Ising model on the centred square lattice, with J₁, J₂, J₂′, J₃′ and h

The infinite centred square lattice consists of the integer points (x, y), of type A where x + y is even and B where it is odd, with metric R² = x² + y². Each site has a spin σ = ±1, and H = Σ J σᵢσⱼ − Σ h σᵢ, counting each pair once, with couplings labelled by symmetry class.

class | R² | example | pairs per site
1 | 1 | (0,0) to (1,0), A–B | 2
2 | 2 | (0,0) to (1,1), A–A | 1
2′ | 2 | (1,0) to (0,1), B–B | 1
3′ | 4 | (−1,0) to (1,0), B–B | 1

Bound the ground-state energy per site, E₀, for (J₁, J₂, J₂′, J₃′, h) = (6, 1, 4, 2, 11), (4, 1, 3, 2, 8) and (−3, 1, 2, 2, 1).

With spatial averages M = ⟨σ⟩ and C = ⟨σᵢσⱼ⟩, the energy per site is E = 2J₁C₁ + J₂C₂ + J₂′C₂′ + J₃′C₃′ − (1/2)hM_A − (1/2)hM_B. An inequality that holds in every state of a small cluster can be averaged over all the cluster's symmetry images. That makes it a linear constraint on these moments in any configuration, periodic or not. Below, a, b, c, … are the values on a cluster's sites, in order, and brackets give the classes of their pairs. Each step adds a constraint that the last optimum violates, and minimizes E again. The steps were picked from a wider search, with the final certificate known.

For (6, 1, 4, 2, 11), E = −(11/2)M_A − (11/2)M_B + 12C₁ + C₂ + 4C₂′ + 2C₃′. Term by term, E ≥ −30 at the moments (M_A, M_B, C₁, C₂, C₂′, C₃′) = (1, 1, −1, −1, −1, −1).
On the pair a (0,0), b (1,0) [types AB; in class 1], L₁ = ⟨(1−a)(1−b)⟩ = 1 − M_A − M_B + C₁ ≥ 0. It was −2 at the last optimum; now linear programming gives E ≥ −19 at (1, −1, −1, −1, −1, −1).
On the right triangle a (0,0), b (1,0), c (0,1) [types ABB; ab, ac in class 1; bc in 2′], ⟨(a+b+c)²⟩ = 3 + 4C₁ + 2C₂′ ≥ 1, as the sum is odd, so L₂ = 1 + 2C₁ + C₂′ ≥ 0. It was −2; now E ≥ −25/2 at (1, 0, 0, −1, −1, −1).
On (−1,0), (1,0), (0,1) [types BBB; ac, bc in 2′; ab in 3′], (a+b+c)² ≥ 1 gives L₃ = 1 + 2C₂′ + C₃′ ≥ 0. It was −2; now E ≥ −47/4 at (1, −1/2, −1/2, −1, 0, −1).
On (−1,0), (0,0), (1,0) [types BAB; ab, bc in 1; ac in 3′], (a+b+c)² ≥ 1 gives L₄ = 1 + 2C₁ + C₃′ ≥ 0. It was −1; now E ≥ −32/3 at (1, −1/3, −1/3, −1, −1/3, −1/3).
On (0,0), (1,0), (1,1) [types ABA; ab, bc in 1; ac in 2], (a+b+c)² ≥ 1 gives L₅ = 1 + 2C₁ + C₂ ≥ 0. It was −2/3; now E ≥ −10 at (1, −1/3, −1/3, −1/3, −1/3, −1/3).
On the square a (0,0), b (1,0), c (0,1), d (1,1) [types ABBA; ab, ac, bd, cd in 1; ad in 2; bc in 2′], ⟨(a+b+c+d−1)²⟩ = 5 − 4M_A − 4M_B + 8C₁ + 2C₂ + 2C₂′ ≥ 1, so L₆ = 2 − 2M_A − 2M_B + 4C₁ + C₂ + C₂′ ≥ 0. It was −4/3; now E ≥ −26/3 at (1, −1/3, −1/3, 1, −1/3, −1/3).
On the square a (0,−1), b (−1,0), c (1,0), d (0,1) [types BBBB; ab, ac, bd, cd in 2′; ad, bc in 3′], ⟨(a+b+c+d+1)²⟩ = 5 + 8M_B + 8C₂′ + 4C₃′ ≥ 1, so L₇ = 1 + 2M_B + 2C₂′ + C₃′ ≥ 0. It was −2/3, but (2/3, 0, −1/3, 1, −1/3, −1/3) still reaches −26/3.
On a (−1,0), b (0,0), c (1,0), d (0,1) [types BABB; ab, bc, bd in 1; ad, cd in 2′; ac in 3′], ⟨(a+b+c+d−1)²⟩ = 5 − 2M_A − 6M_B + 6C₁ + 4C₂′ + 2C₃′ ≥ 1, so L₈ = 2 − M_A − 3M_B + 3C₁ + 2C₂′ + C₃′ ≥ 0. It was −2/3; now E ≥ −83/10 at (4/5, −1/5, −2/5, 1, −1/5, −1/5).
On the centred square a (0,−1), b (−1,0), c (0,0), d (1,0), e (0,1) [types BBABB; ac, bc, cd, ce in 1; ab, ad, be, de in 2′; ae, bd in 3′], ⟨(a+b+c+d+e)²⟩ = 5 + 8C₁ + 8C₂′ + 4C₃′ ≥ 1, so L₉ = 1 + 2C₁ + 2C₂′ + C₃′ ≥ 0. It was −2/5; now E ≥ −31/4 at (1, −1/2, −1/2, 1, 0, 0).
The certificate is E + 31/4 = 3L₁ + (5/8)L₄ + (5/4)L₆ + (11/8)L₉ + (1/4)(1 − C₂), in which no term is negative. From above, a search of periodic cells suggests σ = −1 only at (1,0), (1,2), (0,3), with periods (2,2), (2,−2) (8-site 2×2 cell). Per cell 12 of 16, 0 of 8, 4 of 8 and 4 of 8 pairs are antiparallel, which matches the optimum, so E₀ = −31/4.
Relative to the ordering energy (a uniformly random configuration’s energy minus this one’s), 31/4, the gap went 287%, 145%, 61%, 52%, 38%, 29%, 12%, 12%, 7.1%, 0, and dropping one constraint reopens it to 7.7% (L₁), 16% (L₄), 13% (L₆) or 7.1% (L₉). For general couplings the multipliers are 2J₃′ + h − 2J₁ on L₁, (4J₁ − 4J₂′ + 4J₃′ − h)/8 on L₄, (4J₁ − 4J₃′ − h)/4 on L₆, 0 on L₇, (4J₂′ + 4J₃′ + h − 4J₁)/8 on L₉ and (4J₁ − 4J₂ − 4J₃′ − h)/4 on (1 − C₂). Varying J₃′ alone, the proof holds for 3/4 ≤ J₃′ ≤ 9/4. Below 3/4 the structure is beaten by σ = −1 only at (1,0), with periods (2,0), (0,2) (4-site √2×√2 cell), with moments (1, 0, 0, 1, −1, 1).

For (4, 1, 3, 2, 8), E = −4M_A − 4M_B + 8C₁ + C₂ + 3C₂′ + 2C₃′. With L₁ to L₉, E ≥ −6 at (1, 0, 0, 0, 0, −1).
On (0,0), (1,1) [types AA; in class 2], L₁₀ = ⟨(1−a)(1−b)⟩ = 1 − 2M_A + C₂ ≥ 0. It was −1; now E ≥ −11/2 at (3/4, 0, −1/4, 1/2, 0, −1/2).
On the sites of L₉, ⟨(a+b+2c+d+e−1)²⟩ = 9 − 4M_A − 8M_B + 16C₁ + 8C₂′ + 4C₃′ ≥ 1, so L₁₁ = 2 − M_A − 2M_B + 4C₁ + 2C₂′ + C₃′ ≥ 0. It was −1/4; now E ≥ −26/5 at (3/5, 1/5, −1/5, 1/5, 1/5, −3/5).
On a (0,−1), b (1,−1), c (0,0), d (1,0), e (2,0), f (0,1), g (1,1) [types BAABABA], add these lines, whose means follow the arrows:
  −2(b + c + g) → −6M_A
  −2(a + f) → −4M_B
  2(ac + cf) + ab + de + fg − cd → 6C₁
  bc + cg → 2C₂
  −(ad + df) → −2C₂′
  2af → 2C₃′
  bg − ce → 0, in a further class 3, with R² = 4
  ag + bf − (ae + ef) → 0, in a further class 4, with R² = 5
Over 2⁷ states the least sum is −6, so L₁₂ = 3 − 3M_A − 2M_B + 3C₁ + C₂ − C₂′ + C₃′ ≥ 0. It was −2/5; now E ≥ −46/9 at (7/9, −1/9, −1/3, 5/9, 1/9, −1/3).
The certificate is E + 46/9 = (2/9)L₁ + (2/9)L₄ + (1/9)L₆ + (2/3)L₁₀ + (14/9)L₁₁ + (2/9)L₁₂. Take σ = −1 only at (0,0), (2,1), (−1,2), (1,2), (0,3), (1,4), with periods (3,3), (3,−3) (18-site 3×3 cell). Per cell 24 of 36, 4 of 18, 8 of 18 and 12 of 18 pairs are antiparallel, which matches the optimum, so E₀ = −46/9.
Relative to the ordering energy, 46/9, the gap went 17%, 7.6%, 1.7%, 0, and dropping one constraint reopens it to 0.62% (L₁), 1.7% (L₄), 1.7% (L₆), 7.6% (L₁₀), 7.6% (L₁₁) or 1.7% (L₁₂). The simpler choice of σ = −1 only where x − y ≡ 1 mod 4 (4-site cell) has moments (1, 0, 0, 1, 0, −1), so the certificate's nonzero term is L₆ = 1, and it lies (1/9)·1 = 1/9 above the lower bound.

For (−3, 1, 2, 2, 1), E = −(1/2)M_A − (1/2)M_B − 6C₁ + C₂ + 2C₂′ + 2C₃′. With L₁ to L₁₂, E ≥ −19/2 at (0, 1, 1, −1, 0, −1).
On (1,0), (0,1) [types BB; in class 2′], L₁₃ = ⟨(1−a)(1−b)⟩ = 1 − 2M_B + C₂′ ≥ 0. It was −1; now E ≥ −37/4 at (0, 1/2, 1, −1, 0, −1).
On the sites of L₄, (a−b+c)² ≥ 1 gives L₁₄ = 1 − 2C₁ + C₃′ ≥ 0. It was −2; now E ≥ −7 at (0, 0, 1, −1, −1, 1).
On the sites of L₉, ⟨(a+b−c+d+e)²⟩ = 5 − 8C₁ + 8C₂′ + 4C₃′ ≥ 1, so L₁₅ = 1 − 2C₁ + 2C₂′ + C₃′ ≥ 0. It was −2; now E ≥ −21/4 at (0, 1/2, 1, −1, 0, 1).
On a (0,−1), b (1,−1), c (2,−1), d (0,0), e (1,0), f (2,0), g (0,1), k (1,1), l (2,1) [types BABABABAB], add:
  −(a + c + g + l) → −4M_B
  −(ab + ad + bc + cf + dg + fl + gk + kl) − 2(be + de + ef + ek) → −16C₁
  bd + bf + dk + fk → 4C₂
  ae + ce + eg + el → 4C₂′
  ac + ag + cl + gl → 4C₃′
Over 2⁹ states the least sum is −8, so L₁₆ = 2 − M_B − 4C₁ + C₂ + C₂′ + C₃′ ≥ 0. It was −5/2; now E ≥ −15/4 at (1/2, −1, 1, 0, 0, 1).
On a (−1,−1), b (0,−1), c (1,−1), d (2,−1), e (−1,0), f (0,0), g (1,0), k (2,0), l (−1,1), m (0,1), o (1,1), p (2,1), r (−1,2), s (0,2), t (1,2), u (2,2) [types ABABBABAABABBABA], add:
  −(a + u) − 2(f + o) → −6M_A
  −(d + r) → −2M_B
  −(ab + ae + bc + cd + cg + dk + el + gk + kp + lm + lr + ms + pu + rs + st + tu) − 2(bf + ef + op + ot) − 3(fg + fm + go + mo) → −36C₁
  3fo + af + cf + fl + ko + os + ou → 9C₂
  be + bg + dg + em + gm + gp + mr + mt + pt → 9C₂′
  bd + bm + dp + eg + er + gt + mp + rt → 8C₃′
Over 2¹⁶ states the least sum is −18, so L₁₇ = 18 − 6M_A − 2M_B − 36C₁ + 9C₂ + 9C₂′ + 8C₃′ ≥ 0. It was −11; now E ≥ −49/16 at (5/8, 1/2, 3/8, 1/4, 0, −1/4).
On the sites of L₁₆, add:
  −(b + d + f + k) → −4M_A
  −(a + c + g + l) → −4M_B
  −(ab + ad + bc + be + cf + de + dg + ef + ek + fl + gk + kl) → −12C₁
  bd + bf + dk + fk → 4C₂
  ae + ce + eg + el → 4C₂′
  ac + ag + cl + gl → 4C₃′
Over 2⁹ states the least sum is −8, so L₁₈ = 2 − M_A − M_B − 3C₁ + C₂ + C₂′ + C₃′ ≥ 0. It was −1/4, but (1/8, 0, 1/8, −3/4, 0, −3/4) still reaches −49/16.
On a cluster of 16 sites, optimized weights (not listed), checked on all 2¹⁶ states, give L₁₉ = 26 − 13M_A − 2M_B − 47C₁ + 14C₂ + 14C₂′ + 12C₃′ ≥ 0. It was −1; now E ≥ −61/20 at (3/10, 1/5, 3/10, −1/5, 0, −2/5).
The certificate is E + 61/20 = (23/40)L₁₄ + (1/2)L₁₅ + (27/80)L₁₆ + (1/20)L₁₇ + (3/80)L₁₈ + (1/80)L₁₉. Take σ = −1 only at (0,0), (1,0), (0,1), (0,2), with periods (2,2), (2,−2) (8-site 2×2 cell). Per cell 8 of 16, 8 of 8, 4 of 8 and 8 of 8 pairs are antiparallel, and the moments are (0, 0, 0, −1, 0, −1), so −61/20 ≤ E₀ ≤ −3. The gap, (1/20)·1 = 1/20, comes from L₁₇ = 1. The search did not close it.
Relative to the ordering energy, 3, the gap went 217%, 208%, 133%, 75%, 25%, 2.1%, 2.1%, 1.7%, and dropping one constraint widens it to 33% (L₁₄), 21% (L₁₅), 12% (L₁₆), 7.7% (L₁₇), 1.9% (L₁₈) or 2.1% (L₁₉). The simpler choice of σ = +1 everywhere has moments (1, 1, 1, 1, 1, 1), so the certificate's nonzero terms are L₁₅ = 2 and L₁₉ = 4, and it lies (1/2)·2 + (1/80)·4 = 21/20 above the lower bound.

The searches whose results were kept took 3 s.